Is there a gap in a four-state chain with the moves 11 ↔ 12, 13 ↔ 23 and 21 ↔ 30?

Each site of an infinite chain has the states |0⟩, |1⟩, |2⟩, |3⟩, and H = Σhᵢ, where hᵢ acts on 2 consecutive sites as P₁ + P₂ + P₃ + P₄, with orthogonal projectors on
P₁: |11⟩ − 3|12⟩
P₂: 3|13⟩ − 2|23⟩
P₃: |21⟩ − |30⟩
P₄: the span of |03⟩, |32⟩
Bound Δ, the infimum of the positive spectrum over all finite defects and domain walls between zero-energy states.

All bounds are rounded outwards (lower ones down, upper ones up). The percentage width comes from the printed bounds.

The moves conserve the count N(1) + N(2) + 2N(3). Up to period 3, the repeating patterns on which no term acts are 0, 2, 3, 01, 02, 001, 002 and 022.

Upper bounds. H maps a finite defect in such patterns only to other shapes and positions of it, and any positive level among these is at least Δ. A search of hundreds of defects for low levels gave these examples:
- …000 11 333… and …000 12 333… form a closed class, which stays in place. On it 130H = [[103,−99], [−99,157]]. Here the lowest level is (130 − 9√130)/130 ≤ 0.2107.
- …000 21 333…, …000 30 333… and …000 22 333… form a closed class, which stays in place. On it 26H = [[31,−13,−12], [−13,65,0], [−12,0,8]]. Here the lowest level is at most 0.09358, a root of 26x³ − 104x² + 95x − 8.
- …000 113 000… belongs to a closed class of 16 shapes, which stays in place. Here the lowest level is at most 0.00792623.

On 3 sites, h₁+h₂ splits the strings on which it acts into connected classes:
003 (and 7 more with this spectrum): 1
011 012 (and 6 more with this spectrum): [[1,−3], [−3,9]]/10, eigenvalues 0, 1
021 030 (and 1 more with this spectrum): [[1,−1], [−1,3]]/2, characteristic polynomial 2x² − 4x + 1, eigenvalues (2 − √2)/2, (2 + √2)/2
032: 2
111 112 121 122 130 221 230: [[26,−39,−39,0,0,0,0], [−39,130,0,−39,0,0,0], [−39,0,182,0,−65,0,0], [0,−39,0,117,0,0,0], [0,0,−65,0,155,0,−60], [0,0,0,0,0,65,−65], [0,0,0,0,−60,−65,105]]/130, eigenvalues 0, 0.0642, 0.670, 0.745, 1.26, …
113 123: [[103,−99], [−99,157]]/130, characteristic polynomial 130x² − 260x + 49, eigenvalues 0.211, 1.79
132 232: [[22,−6], [−6,17]]/13, eigenvalues 1, 2
211 212 301 302: [[6,−3,−5,0], [−3,14,0,−5], [−5,0,5,0], [0,−5,0,5]]/10, characteristic polynomial x(x − 1)(2x² − 4x + 1), eigenvalues 0, (2 − √2)/2, 1, (2 + √2)/2
213 223 303: [[31,−12,−13], [−12,8,0], [−13,0,39]]/26, characteristic polynomial (x − 1)(13x² − 26x + 2), eigenvalues (13 − √143)/13, 1, (13 + √143)/13
313 323: [[9,−6], [−6,17]]/13, characteristic polynomial 13x² − 26x + 9, eigenvalues (13 − 2√13)/13, (13 + 2√13)/13

Lower bounds. Let εₘ be the least nonzero level of m consecutive terms with open ends. Terms more than 1 apart commute, so their products are ≥ 0, and ‖h‖ ≤ 1. Squaring the block and adding its translates, as Knabe did, then gives Δ ≥ (mεₘ − 1)/(m − 1), which no length below makes positive. More flexibly, a semidefinite program makes Σᵢⱼhᵢhⱼ/(m − |i − j|) − γΣhᵢ/m + Y⊗1 − 1⊗Y ≥ 0 on the block, where Y acts on the excited states of m − 1 terms, within each class of strings that they connect. Over all translates Y cancels and only distant products are missing, so H² ≥ γH and Δ ≥ γ.
m | largest matrix | εₘ ≥ | in the class of | unknowns in Y | γ | seconds
2 | 7 | 0.0641 | 111 | 5 | fails (≈ −0.73) | 0.03
3 | 16 | 0.00792 | 1111 | 64 | fails (≈ −0.081) | 0.1
4 | 41 | 0.00792 | 01111 | 535 | 0.00792621 | 1
5 | 98 | 0.00792 | 001111 | – | not run | 0.3

What mattered at m = 4. Each version of that inequality is limited by a worst block state (uncertified), whose products at distance 0, 1, … add up to about the best γ, in units of its energy. With Y = 0 it has 27, 50, 23, ≈0% of its energy on successive terms, whereas Y forces equal shares.
version | % of its energy in the leading parts of h | products by distance | γ
Y = 0 | P₃: 50, P₄: 26, P₁: 24, the rest: <1 | 1.000, −1.320, 0.002, ≈0 | none
no products beyond distance 1 | P₃: 48, P₂: 25, P₄: 18, P₁: 9 | 1.000, −1.242 | none
full | P₂: 38, P₃: 34, P₁: 28 | 1.0000, −1.0791, 0.0870, ≈0 | 0.00792621

So 0.00792621 ≤ Δ ≤ 0.00792623, a width of under 0.001% of the upper bound.